Choosing moments to bound the energy of a C₁₁H₁₁ radical with one pentagon in the Hubbard model

The molecule is C₁₁H₁₁, with the SMILES [CH2]C(=C)C1=CC(C=C)=CC1=C. Its 11 carbons, numbered in that order, have one π orbital each, and the 11 bonds are 1–2–3, 4–5–6–7–8, 9–10–11, 2–4, 4–10 and 6–9. The Hamiltonian is H = −t Σ hᵢⱼ + U Σ nᵢ↑nᵢ↓, where hᵢⱼ = Σσ (c†ᵢσ cⱼσ + h.c.) hops along a bond. Here t = 1 and U = 3, so energies are in units of t.

E₀ is the lowest energy of this finite lattice model with 11 π electrons. Which of eight families of constraints raise a lower bound on it most?

Bounds are rounded outwards (lower ones down, upper ones up). Unless stated otherwise, gaps and percentages come from the printed numbers.

The Hückel levels are −2.349, −1.692, −1.317, −0.756, −0.451, 0, 0.224, 0.876, 1.354, 1.969 and 2.140, so 11 free electrons leave an open shell, with one in the orbital at 0, at a total of −13.13. With the interaction, the best determinant found gives E₀ ≤ −6.069, and a Lanczos vector of spin 1/2 over 213,444 determinants gives E₀ ≤ −7.174. Their difference, 1.105, serves as the correlation energy.

A ground state chosen with total Sᶻ = ½ makes the matrix ⟨A†B⟩ positive semidefinite for A, B in any list of operators, and has ⟨A†(Σnᵢ − 11)⟩ = ⟨A†(Sᶻ − ½)⟩ = 0, so the least ⟨H⟩ under these conditions is a lower bound. The first list has 1, cᵢσ, nᵢ, nᵢ↑nᵢ↓, cᵢ↑cᵢ↓, the spins Sᵢ and their adjoints. Averaging over the symmetry (1↔3) leaves 625 unknown moments, and the bound is −13.006. No state has the optimal moments found. They make atom 2 empty, single and double with probabilities p₀ = 0.000, p₁ = 1.000 and p₂ = 0.000, for which Cauchy–Schwarz limits √(⟨h₁₂⟩² + ⟨h₂₃⟩² + ⟨h₂₄⟩²) to √(8p₁)(√p₀ + √p₂) = 0.00, yet they have √(1.292² + 1.292² + 0.775²) = 1.98.

At atom 2 the equations of motion are
  [c₂↑, H] = −c₁↑ − c₃↑ − c₄↑ + 3n₂↓c₂↑,
  [n₂↓c₂↑, H] = 3n₂↓c₂↑ − (n₂↓c₁↑ − S⁻₂c₁↓ + c†₁↓c₂↑c₂↓) − (n₂↓c₃↑ − S⁻₂c₃↓ + c†₃↓c₂↑c₂↓) − (n₂↓c₄↑ − S⁻₂c₄↓ + c†₄↓c₂↑c₂↓).
They suggest some of these eight candidates, each taken together with adjoints, spin-rotated images and i ↔ j:
- Hubbard operators: nᵢ↓cᵢ↑ on the 11 atoms
- bond hops: c†ᵢσ cⱼσ′ on the 11 bonds
- spin-dressed electrons: Sᶻᵢcⱼ↑ + S⁻ᵢcⱼ↓ on the 11 bonds
- pair-dressed holes: c†ⱼ↓cᵢ↑cᵢ↓ on the 11 bonds
- spin-3/2 operators: S⁺ᵢcⱼ↓ on the 11 bonds
- spin twists: Sᵢ×Sⱼ on the 11 bonds
- two-site density matrices: ρ ⪰ 0 on the 11 bonds
- three-site density matrices: ρ ⪰ 0 on the 15 connected triples

Each round tries every candidate left. The table gives the share of the remaining gap that it closes, and the best is kept. A row ends when its family is kept, and too large means over 3500 moments. We stop after four rounds. Figures for sets whose bounds aren't printed use unrounded values.

candidate | round 1 | round 2 | round 3 | round 4
Hubbard operators | 85%
bond hops | 79% | 4% | 12%
spin-dressed electrons | 0% | 59%
pair-dressed holes | 51% | 7% | 4% | too large
spin-3/2 operators | 0% | 0.4% | too large | too large
spin twists | 0% | 0% | 9% | 6%
two-site density matrices | 41% | 0.1% | 1% | 1%
three-site density matrices | 70% | 22% | too large | too large

round | added | moments | largest block | seconds for the kept set | E₀ ≥ | gap/correlation energy
1 | Hubbard operators | 899 | 29 | 1.4 | −8.049 | 79%
2 | spin-dressed electrons | 1927 | 40 | 7.5 | −7.536 | 33%
3 | bond hops | 2947 | 69 | 25 | −7.493 | 29%
4 | spin twists | 3430 | 79 | 35 | −7.473 | 27%

The spin-dressed electrons work together with the Hubbard operators: they raise the bound by under 0.001 in round 1, but by 0.513 in round 2. Once the Hubbard operators are in, the gain from bond hops falls from 4.593 to 0.035. Leaving one family out of the final set multiplies its gap by 2.6 (Hubbard operators), 2.7 (spin-dressed electrons), 1.10 (bond hops) and 1.07 (spin twists).

Here are some uncertified moments of the optima found, beside the symmetry-averaged trial state's. Spin correlations are left out where the energy needn't fix them yet.

moment | round 1 | round 2 | round 4 | trial state
⟨n₁⟩ | 0.995 | 0.996 | 0.996 | 1.002
⟨n₂⟩ | 0.989 | 0.994 | 0.994 | 1.001
⟨n₄⟩ | 1.007 | 1.018 | 1.021 | 1.022
⟨n₅⟩ | 1.007 | 1.007 | 1.008 | 1.010
⟨n₆⟩ | 1.009 | 1.009 | 1.011 | 1.007
⟨n₁↑n₁↓⟩ | 0.056 | 0.068 | 0.071 | 0.079
⟨n₂↑n₂↓⟩ | 0.143 | 0.143 | 0.145 | 0.152
⟨n₄↑n₄↓⟩ | 0.123 | 0.146 | 0.152 | 0.160
⟨n₅↑n₅↓⟩ | 0.105 | 0.122 | 0.126 | 0.137
⟨n₆↑n₆↓⟩ | 0.136 | 0.147 | 0.152 | 0.156
⟨h₁₂⟩ | 1.121 | 1.072 | 1.068 | 1.095
⟨h₂₄⟩ | 0.812 | 0.811 | 0.821 | 0.708
⟨h₄₅⟩ | 1.086 | 1.172 | 1.182 | 1.337
⟨h₄,₁₀⟩ | 0.825 | 0.738 | 0.744 | 0.622
⟨h₅₆⟩ | 0.982 | 0.897 | 0.902 | 0.728
⟨S₁·S₂⟩ | – | −0.313 | −0.296 | −0.304
⟨S₂·S₄⟩ | – | −0.194 | −0.155 | −0.106
⟨S₄·S₅⟩ | – | −0.359 | −0.333 | −0.386
⟨S₄·S₁₀⟩ | – | −0.156 | −0.125 | −0.065

The mean occupations per one-electron orbital, each rounded on its own, are:

level | round 1 | round 2 | round 4 | trial state
−2.349 | 1.954 | 1.933 | 1.933 | 1.913
−1.692 | 1.906 | 1.890 | 1.890 | 1.875
−1.317 | 1.856 | 1.841 | 1.842 | 1.821
−0.756 | 1.672 | 1.729 | 1.741 | 1.746
−0.451 | 1.432 | 1.542 | 1.564 | 1.704
0.000 | 0.990 | 0.972 | 0.970 | 1.000
0.224 | 0.714 | 0.550 | 0.529 | 0.362
0.876 | 0.238 | 0.212 | 0.203 | 0.212
1.354 | 0.125 | 0.140 | 0.137 | 0.162
1.969 | 0.061 | 0.100 | 0.100 | 0.106
2.140 | 0.051 | 0.091 | 0.090 | 0.099

With the multipliers checked in interval arithmetic, the families kept give −7.473 ≤ E₀ ≤ −7.174.